When does a Dirac level dive? Critical couplings of the softened Coulomb field 1/√(r² + 0.0016) in two dimensions

In the continuum in two dimensions (ħ = c = 1, unit mass), the radial Dirac equations are G′ + κG/r = (1 + E − V)F and F′ − κF/r = (1 − E + V)G. Here V = −ζf, with f = 1/√(r² + 0.0016). For κ = −1/2, 1/2 and −3/2, bound the ζ at which the lowest level reaches the lower continuum, E = −1. Errors are relative to that ζ.

Bounds are rounded outwards (lower ones down, upper ones up). Errors come from the printed numbers.

At E = −1, eliminating F leaves the form ∫[(G′ + κG/r)²/(ζf) + (2 − ζf)G²] dr, which is positive until the level dives. Completing the square with any y(r) gives ζ ≥ inf L, where L = (2 + y′ − 2κy/r)/((1 + y²)f). Setting the form to zero for a trial G, with averages in G², gives ζ ≤ (1 + √(1 + PK))/P, with P = ⟨f⟩ and K = ⟨(G′/G + κ/r)²/f⟩. From a simple start, and with coefficients from convex optimization, each step adds the term that does best and can be rounded and proved in interval arithmetic, with near ties going to the shorter formula. A few of the others, picked by rank, are compared with it, using unrounded and uncertified optima. The tables give L at a few radii, the lower bound's error, and the time to round and prove it. Errors are measured from the middle of a validated node count's interval.

Take κ = −1/2.
1. With y = 0.8, L = (2 + 0.8/r)/(1.64f) ≥ 0.653, tightest at r ≈ 0.086.
2. Adding 1/(0.2 + r) removes 87% of the error. That gain would be 94% as large with r/(0.1 + r) and 46% with e^(−20r). With y = 2 − 0.383/(0.2 + r), y′ + y/r = 2/r − 1.915/(r(1 + 5r)²) and L ≥ 0.91, tightest at r ≈ 0.038 and 0.39.
3. Adding r e^(−20r) removes 53% of the error. That gain would be 99% as large with r/√(0.0025 + r²) and 39% with r/√(0.0004 + r²). With y = 2.002 − 0.4/(0.2 + r) + 3.2r e^(−20r), y′ + y/r = 2.002/r − 2/(r(1 + 5r)²) + (6.4 − 64r)e^(−20r) and L ≥ 0.93, tightest at r ≈ 0.054 and 0.41.
4. Adding r e^(−50r) removes 39% of the error. That gain would be 73% as large with r/(0.0004 + r²) and 17% with r/√(0.0025 + r²). With y = 1.975 − 0.395/(0.2 + r) + 3.5r e^(−20r) − 2.65r e^(−50r), y′ + y/r = 1.975/r − 1.975/(r(1 + 5r)²) + (7 − 70r)e^(−20r) + 5.3(25r − 1)e^(−50r) and L ≥ 0.937, tightest at r ≈ 0, 0.083 and 0.39.
A node count gives 0.9479 < ζ < 0.9480.
step | L(0.01) | L(0.045) | L(0.13) | L(0.37) | L(1) | error | time
1 | 2.062 | 0.726 | 0.676 | 0.944 | 1.709 | 31% | 9 ms
2 | 1.132 | 0.914 | 0.955 | 0.911 | 1.033 | 4.0% | 40 ms
3 | 1.036 | 0.931 | 0.943 | 0.931 | 1.044 | 1.9% | 90 ms
4 | 0.942 | 0.939 | 0.941 | 0.938 | 1.058 | 1.2% | 0.2 s
G = √r e^(−4.8r) has P ≈ 7.17632 and K = ⟨4.8²/f⟩ ≈ 4.94467, so ζ ≤ 0.982 (3.6%).

Take κ = 1/2.
1. With y = −0.8, L = (2 + 0.8/r)/(1.64f) ≥ 0.65, tightest at r ≈ 0.086.
2. Adding 1/√r removes 86% of the error. That gain would be 90% as large with 1/(0.02 + r). With y = 0.8 − 0.486/√r, y′ − y/r = −0.8/r + 0.729/r^(3/2) and L ≥ 1.13, tightest at r ≈ 0.042 and 0.30.
3. Adding r/√(0.01 + r²) removes 59% of the error. That gain would be 96% as large with r e^(−5r). With y = 2.4 − 0.735/√r − 1.15r/√(0.01 + r²), y′ − y/r = −2.4/r + 1.1025/r^(3/2) + 1.15r²/(0.01 + r²)^(3/2) and L ≥ 1.177, tightest at r ≈ 0.033, 0.080 and 0.44.
A node count gives 1.21012 < ζ < 1.21013.
step | L(0.009) | L(0.038) | L(0.11) | L(0.3) | L(1) | error | time
1 | 2.27 | 0.78 | 0.66 | 0.86 | 1.71 | 46% | 10 ms
2 | 1.597 | 1.132 | 1.193 | 1.132 | 1.757 | 6.6% | 50 ms
3 | 1.371 | 1.179 | 1.186 | 1.204 | 1.445 | 2.7% | 0.2 s
G = r^(3/2) e^(−8.6r) has P ≈ 5.37131 and K = ⟨(2/r − 8.6)²/f⟩ ≈ 6.78464, so ζ ≤ 1.33 (9.9%). G = r^(5/2) e^(−14r^(1/3)) has P ≈ 4.93843 and K = ⟨(3/r − 14/(3r^(2/3)))²/f⟩ ≈ 4.91015, so ζ ≤ 1.2200 (0.82%).

Take κ = −3/2.
1. With y = 0.9, L = (2 + 2.7/r)/(1.81f) ≥ 1.71, tightest at r ≈ 0.13.
2. Adding ln(1 + 50r) removes 94% of the error. That gain would be 95% as large with r/(0.2 + r). The constant drops out. With y = 0.416 ln(1 + 50r), y′ + 3y/r = 1.248 ln(1 + 50r)/r + 20.8/(1 + 50r) and L ≥ 1.926, tightest at r ≈ 0.11.
3. Adding r/(0.0004 + r²) removes 61% of the error. That gain would be 50% as large with r/√(0.0001 + r²). With y = 0.4162 ln(1 + 50r) − 0.0026r/(0.0004 + r²), y′ + 3y/r = 1.2486 ln(1 + 50r)/r + 20.81/(1 + 50r) − 26(1 + 1250r²)/(1 + 2500r²)² and L ≥ 1.9344, tightest at r ≈ 0.074 and 0.36.
A node count gives 1.93985 < ζ < 1.93986.
step | L(0.03) | L(0.077) | L(0.17) | L(0.37) | L(1) | error | time
1 | 2.54 | 1.78 | 1.73 | 1.91 | 2.60 | 12% | 10 ms
2 | 2.115 | 1.932 | 1.927 | 1.927 | 1.992 | 0.71% | 50 ms
3 | 1.9591 | 1.9347 | 1.9396 | 1.9345 | 1.9943 | 0.28% | 0.1 s
G = r^(3/2) e^(−10r) has P ≈ 6.14094 and K = ⟨10²/f⟩ ≈ 20.5095, so ζ ≤ 1.998 (3.0%). G = r^(5/2) e^(−14r^(1/3)) has P ≈ 4.93843 and K = ⟨(1/r − 14/(3r^(2/3)))²/f⟩ ≈ 14.7870, so ζ ≤ 1.9447 (0.25%).

The local and trial bounds alone prove that κ = −1/2 dives before κ = 1/2, and prove that κ = 1/2 dives before κ = −3/2.